CO₃²⁹⁺ as two crossed pairs: a lower bound from the local energy of a combination of Slater functions

An electron moves around these fixed nuclei, with positions (x, y, z) in bohr:
  1: charge 6 at (0.187, 0, 0.224)
  2: charge 8 at (0.027, 0.16, −0.16)
  3: charge 8 at (0.027, −0.16, −0.16)
  4: charge 8 at (−0.133, 0, 0.224)
E is the ground-state energy. In atomic units, without the constant repulsion between the nuclei, H = −∇²/2 + V, where V is the sum over the nuclei of −(charge)/(distance from the nucleus). Write Δ for ∇².
A variational calculation with many Gaussians gives E ≈ −99.15 (computed). The task is to prove a lower bound without a basis set.

Terms that are alike share a coefficient, and are written as sums:
  Σ is over all the nuclei
  Σ_A is over nucleus 1
  Σ_B is over nuclei 2 and 3
  Σ_C is over nucleus 4
  Σ_K is over the pair (1, 4), 0.32 apart
  Σ_L is over the pair (2, 3), 0.32 apart
  Σ_M is over the pairs (1, 2) and (1, 3), 0.45 apart
  Σ_N is over the pairs (2, 4) and (3, 4), 0.45 apart
  Σ_U is over the triples (1, 2, 4) and (1, 3, 4)
Inside a sum, a, b and d are the electron's distances from the first, second and third nucleus. So |∇a| = 1 and Δa = 2/a, and c = ∇a·∇b is the cosine of the angle between the directions to the two nuclei. Also r² = x² + y² + z².

For a positive function P, which may have cusps but no kink across a surface, the local energy of φ = P is
  W = Hφ/φ = V − ΔP/(2P).
For any state ψ, integration by parts gives ⟨ψ|H − W|ψ⟩ = ∫|∇ψ − ψ∇φ/φ|²/2 ≥ 0, so E ≥ inf W (Barta's inequality). If P is a linear combination of fixed functions, W ≥ a given bound is one linear constraint on the coefficients for each point, so the best bound comes from linear programs, and needs no integrals. Only a few constraints are active. Adding a multiple of f to P changes W at the rate ((V − W)f − Δf/2)/P. The sum of these rates, weighted by the active constraints' Lagrange multipliers, is the rate at which the best bound starts to change, so it gives the coefficient's sign. The exception is an f that outgrows P far away, as a negative coefficient would then make P negative. Limits are for ε → 0⁺. Where W diverges, the constraint is that its leading coefficient is not negative, and the rates are those of that coefficient. The rates use the printed coefficients. Multipliers and optimized values are only computed. The multipliers add up to 1, apart from those where W diverges, and negligible ones are left out. “Proved” means that P > 0 and W ≥ the bound were verified for all configurations by interval arithmetic on boxes, with 1/r as a coordinate far away, and with each pole bounded through its coefficient. Proved bounds are rounded down, and the gaps and their percentages come from the bounds and E as printed.

Far away, W tends to −k²/2 if P falls off as exp(−kr), so the bound can only approach E if k ≤ √(−2E) ≈ 14.1. Start with equal orbitals on all the nuclei, P = Σ(exp(−12a)). At a nucleus, W has a pole with coefficient 12/P minus the charge. For one nucleus of each kind:
  nucleus 1: P ≈ 1.031, coefficient 5.639
  nucleus 2: P ≈ 1.031, coefficient 3.639
  nucleus 4: P ≈ 1.031, coefficient 3.639
No pole is negative, and E ≥ −145 is proved, which leaves a gap of 46 to the computed E. W is lowest at (0.01, 0, 0.02), 0.24 from nuclei 2 and 3, which is constraint (1).

Each new term comes from a scan of simple ones, with exponents and constants sized from the variational calculation. Every candidate in turn is added, with all the coefficients roughly optimized, and is set aside if that fails or makes them very large. One of the rest is picked by how close its bound comes to the computed E, with a penalty for a long formula. The other candidates shown are sampled afterwards, favouring those that gain, but leaving out any that beat it or nearly tie. Pairs of the candidates shown are tried too, though some may be skipped. A pair is kept only if it looks clearly better than those tried that include the term picked and have no tiny coefficient. The search also tries dropping a term that it added earlier. These tries are reported only when they are adopted.

Round 1. About 140 candidates are tried for a term βf, including these:
  f = exp(−12√(0.1 + r²)), Δf = (144r²/(0.1 + r²) + 12r²/((0.1 + r²)√(0.1 + r²)) − 36/√(0.1 + r²)) exp(−12√(0.1 + r²)).
  f = Σ_N((a + b)² exp(−6a − 6b)), Δf = Σ_N((4(a + b)/a − 12(a + b)²/a + 4(a + b)/b − 12(a + b)²/b + 4(1 + c) − 48(1 + c)(a + b) + 72(1 + c)(a + b)²) exp(−6a − 6b)). It outgrows P far away, so β ≥ 0.
  f = Σ_N(exp(−9.6a − 2.4b)), Δf = Σ_N((−19.2/a − 4.8/b + 5.76(17 + 8c)) exp(−9.6a − 2.4b)).
  f = Σ_M((a − b)² exp(−6a − 6b)), Δf = Σ_M((4(a − b)/a − 12(a − b)²/a − 4(a − b)/b − 12(a − b)²/b + 4(1 − c) + 72(1 + c)(a − b)²) exp(−6a − 6b)).
With all the coefficients optimized again:
  f | rate at (1) | best β | bound
  exp(−12√(0.1 + r²)) | 8.9 | 27 | −119
  Σ_N((a + b)² exp(−6a − 6b)) | 5.2 | 16 | −124
  Σ_N(exp(−9.6a − 2.4b)) | 21 | 4.7 | −130
  Σ_M((a − b)² exp(−6a − 6b)) | −1.4 | −11 | −137
Keep exp(−12√(0.1 + r²)), so that P = Σ(exp(−12a)) + β exp(−12√(0.1 + r²)).
With β = 27, E ≥ −120 is proved, which leaves a gap of 21.
At the optimum, the active constraints are:
  (1) (−0.015, 0, 0.226), 0.12 from nucleus 4: multiplier 0.99
  (2) (0.03, 0.09, −0.14), 0.073 from nucleus 2: multiplier 0.01

Round 2. About 140 candidates are tried for a term γf, including these:
  f = exp(−20√(0.03 + r²)), Δf = (400r²/(0.03 + r²) + 20r²/((0.03 + r²)√(0.03 + r²)) − 60/√(0.03 + r²)) exp(−20√(0.03 + r²)).
  f = Σ_M(ab exp(−10a − 10b)), Δf = Σ_M((2a/b + 2b/a − 20a(2 + c) − 20b(2 + c) + 2c + 200ab(1 + c)) exp(−10a − 10b)).
  f = Σ_K(exp(−12a)/(0.2 + b)), Δf = Σ_K((−24/(a(0.2 + b)) + 144/(0.2 + b) − 2/(b(0.2 + b)²) + 24c/(0.2 + b)² + 2/(0.2 + b)³) exp(−12a)).
  f = z² exp(−12√(0.03 + r²))/(0.03 + r²), Δf = (2/(0.03 + r²) − 84z²/((0.03 + r²)√(0.03 + r²)) − 14z²/(0.03 + r²)² + 144r²z²/(0.03 + r²)² + 60r²z²/((0.03 + r²)²√(0.03 + r²)) + 8r²z²/(0.03 + r²)³) exp(−12√(0.03 + r²)).
With all the coefficients optimized again:
  f | rates at (1), (2) | weighted sum | best γ | bound
  exp(−20√(0.03 + r²)) | −0.33, −0.47 | −0.33 | −5.3 | −117.5
  Σ_M(ab exp(−10a − 10b)) | −0.0023, −0.021 | −0.0025 | no gain (meaning under about 1% of what is left to gain)
  Σ_K(exp(−12a)/(0.2 + b)) | 12, −1.6 | 12 | 0.077 | −118.4
  z² exp(−12√(0.03 + r²))/(0.03 + r²) | 1.9, 1.2 | 1.9 | 4.3 | −113.5
Keep z² exp(−12√(0.03 + r²))/(0.03 + r²), so that P = Σ(exp(−12a)) + β exp(−12√(0.1 + r²)) + γz² exp(−12√(0.03 + r²))/(0.03 + r²).
With γ = 4 and β = 21, E ≥ −113.8 is proved, which leaves a gap of 15.

Round 3. About 140 candidates are tried for a term δf, including these:
  f = Σ_K(ab exp(−10a − 10b)), Δf = Σ_K((2a/b + 2b/a − 20a(2 + c) − 20b(2 + c) + 2c + 200ab(1 + c)) exp(−10a − 10b)).
  f = Σ_A(exp(−12a)/(0.5 + a)), Δf = Σ_A((−24/(a(0.5 + a)) + 144/(0.5 + a) − 2/(a(0.5 + a)²) + 24/(0.5 + a)² + 2/(0.5 + a)³) exp(−12a)).
  f = Σ_M(exp(−2.4a − 9.6b)), Δf = Σ_M((−4.8/a − 19.2/b + 5.76(17 + 8c)) exp(−2.4a − 9.6b)).
  f = Σ_L((a² − b²) exp(−20a) + (b² − a²) exp(−20b)), Δf = Σ_L((−120a + 40b²/a + 400a² − 400b² + 80bc) exp(−20a) + (40a²/b − 120b − 400a² + 80ac + 400b²) exp(−20b)).
  f = y² exp(−12√(0.1 + r²))/(0.1 + r²), Δf = (2/(0.1 + r²) − 84y²/((0.1 + r²)√(0.1 + r²)) − 14y²/(0.1 + r²)² + 144r²y²/(0.1 + r²)² + 60r²y²/((0.1 + r²)²√(0.1 + r²)) + 8r²y²/(0.1 + r²)³) exp(−12√(0.1 + r²)).
  f = Σ_U(exp(−4a − 4b − 4d)).
  f = Σ_M((a + b)² exp(−6a − 6b)), Δf = Σ_M((4(a + b)/a − 12(a + b)²/a + 4(a + b)/b − 12(a + b)²/b + 4(1 + c) − 48(1 + c)(a + b) + 72(1 + c)(a + b)²) exp(−6a − 6b)). It outgrows P far away, so δ ≥ 0.
With all the coefficients optimized again:
  f | best δ | bound
  Σ_K(ab exp(−10a − 10b)) | 29 | −112.2
  Σ_A(exp(−12a)/(0.5 + a)) | −0.32 | −111.4
  Σ_M(exp(−2.4a − 9.6b)) | no gain
  Σ_L((a² − b²) exp(−20a) + (b² − a²) exp(−20b)) | no gain
  y² exp(−12√(0.1 + r²))/(0.1 + r²) | −3.0 | −113.3
  Σ_U(exp(−4a − 4b − 4d)) | 0.69 | −111.8
  Σ_M((a + b)² exp(−6a − 6b)) | no gain
Some of their pairs, including the one that looked best, as δf + ηg:
  f | g | best δ, η | bound
  Σ_A(exp(−12a)/(0.5 + a)) | Σ_U(exp(−4a − 4b − 4d)) | −0.32, 0.38 | −111.2
  Σ_A(exp(−12a)/(0.5 + a)) | Σ_L((a² − b²) exp(−20a) + (b² − a²) exp(−20b)) | −0.31, 1.4 | −110.8
  Σ_A(exp(−12a)/(0.5 + a)) | Σ_M(exp(−2.4a − 9.6b)) | −0.31, 0.20 | −111.1
  Σ_L((a² − b²) exp(−20a) + (b² − a²) exp(−20b)) | Σ_U(exp(−4a − 4b − 4d)) | 1.7, 1.2 | −109.2
Keep Σ_L((a² − b²) exp(−20a) + (b² − a²) exp(−20b)) and Σ_U(exp(−4a − 4b − 4d)), so that P = Σ(exp(−12a)) + β exp(−12√(0.1 + r²)) + γz² exp(−12√(0.03 + r²))/(0.03 + r²) + δ Σ_L((a² − b²) exp(−20a) + (b² − a²) exp(−20b)) + η Σ_U(exp(−4a − 4b − 4d)).
With η = 1.2, δ = 1.7, γ = 2.7 and β = 15.6, E ≥ −109.4 is proved, which leaves a gap of 10.
At the optimum, the active constraints are:
  (1) (0.034, 0.14, −0.072), 0.091 from nucleus 2: multiplier 0.41
  (2) (0.06, 0, −0.23), 0.18 from nuclei 2 and 3: multiplier 0.39
  (3) (0.01, 0, −0.01), 0.22 from nuclei 2 and 3: multiplier 0.1
  (4) (−0.02, 0, 0.27), 0.12 from nucleus 4: multiplier 0.08
  (5) (0.026, 0.177, −0.152), 0.019 from nucleus 2: multiplier 0.02

Round 4. So far k = 12. Try other values in P = Σ(exp(−ka)) + β exp(−k√(0.1 + r²)) + γz² exp(−k√(0.03 + r²))/(0.03 + r²) + δ Σ_L((a² − b²) exp(−20a) + (b² − a²) exp(−20b)) + η Σ_U(exp(−ka/3 − kb/3 − kd/3)), with k/3 rounded up to two digits, optimizing the coefficients for each:
  k = 10: −114.3
  k = 11: −110.8
  k = 12: −109.2
  k = 13: −110.4
  k = 14: −115.8
So k stays at 12.

Round 5. About 130 candidates are tried for a term ζf, including these:
  f = Σ_L(exp(−6a − 6b)), Δf = Σ_L((−12/a − 12/b + 72 + 72c) exp(−6a − 6b)).
  f = Σ_A(a exp(−20a)), Δf = Σ_A((2/a − 80 + 400a) exp(−20a)).
  f = Σ_L(exp(−6a − 6b)/(a + b)), Δf = Σ_L((−12/(a(a + b)) − 12/(b(a + b)) + 72(1 + c)/(a + b) − 2/(a(a + b)²) − 2/(b(a + b)²) + 24(1 + c)/(a + b)² + 4(1 + c)/(a + b)³) exp(−6a − 6b)).
  f = Σ_C(a exp(−12a)), Δf = Σ_C((2/a − 48 + 144a) exp(−12a)). It outgrows P far away, so ζ ≥ 0.
  f = Σ_B(a exp(−12a)), Δf = Σ_B((2/a − 48 + 144a) exp(−12a)). It outgrows P far away, so ζ ≥ 0.
  f = Σ_L(ab exp(−10a − 10b)), Δf = Σ_L((2a/b + 2b/a − 20a(2 + c) − 20b(2 + c) + 2c + 200ab(1 + c)) exp(−10a − 10b)).
With all the coefficients optimized again:
  f | rates at (1), (2), (3), (4), (5) | weighted sum | best ζ | bound
  Σ_L(exp(−6a − 6b)) | 0.54, 12, 0.81, −0.40, −14 | 4.7 | 1.6 | −106.0
  Σ_A(a exp(−20a)) | −0.056, −0.011, −0.11, −0.29, −0.033 | −0.062 | −5.0 | −108.9
  Σ_L(exp(−6a − 6b)/(a + b)) | −1.8, 42, −1.8, −0.60, −15 | 15 | 0.20 | −107.9
  Σ_C(a exp(−12a)) | −0.39, −0.11, −0.17, 1.9, −0.94 | −0.087 | no gain
  Σ_B(a exp(−12a)) | 0.75, 2.0, 0.16, −0.28, −36 | 0.36 | no gain
  Σ_L(ab exp(−10a − 10b)) | 0.0075, 0.13, 0.026, −0.0033, −0.38 | 0.049 | 59 | −107.6
Keep Σ_L(exp(−6a − 6b)), so that P = Σ(exp(−12a)) + β exp(−12√(0.1 + r²)) + γz² exp(−12√(0.03 + r²))/(0.03 + r²) + δ Σ_L((a² − b²) exp(−20a) + (b² − a²) exp(−20b)) + η Σ_U(exp(−4a − 4b − 4d)) + ζ Σ_L(exp(−6a − 6b)).
With ζ = 1.6, η = 3, δ = 1.7, γ = 0 and β = 5.4, E ≥ −106.2 is proved, which leaves a gap of 7.1.

In all, P = Σ(exp(−12a)) + 5.4 exp(−12√(0.1 + r²)) + 1.7 Σ_L((a² − b²) exp(−20a) + (b² − a²) exp(−20b)) + 3 Σ_U(exp(−4a − 4b − 4d)) + 1.6 Σ_L(exp(−6a − 6b))
gives E ≥ −106.2. The gap is 7.1% of the binding energy, −E.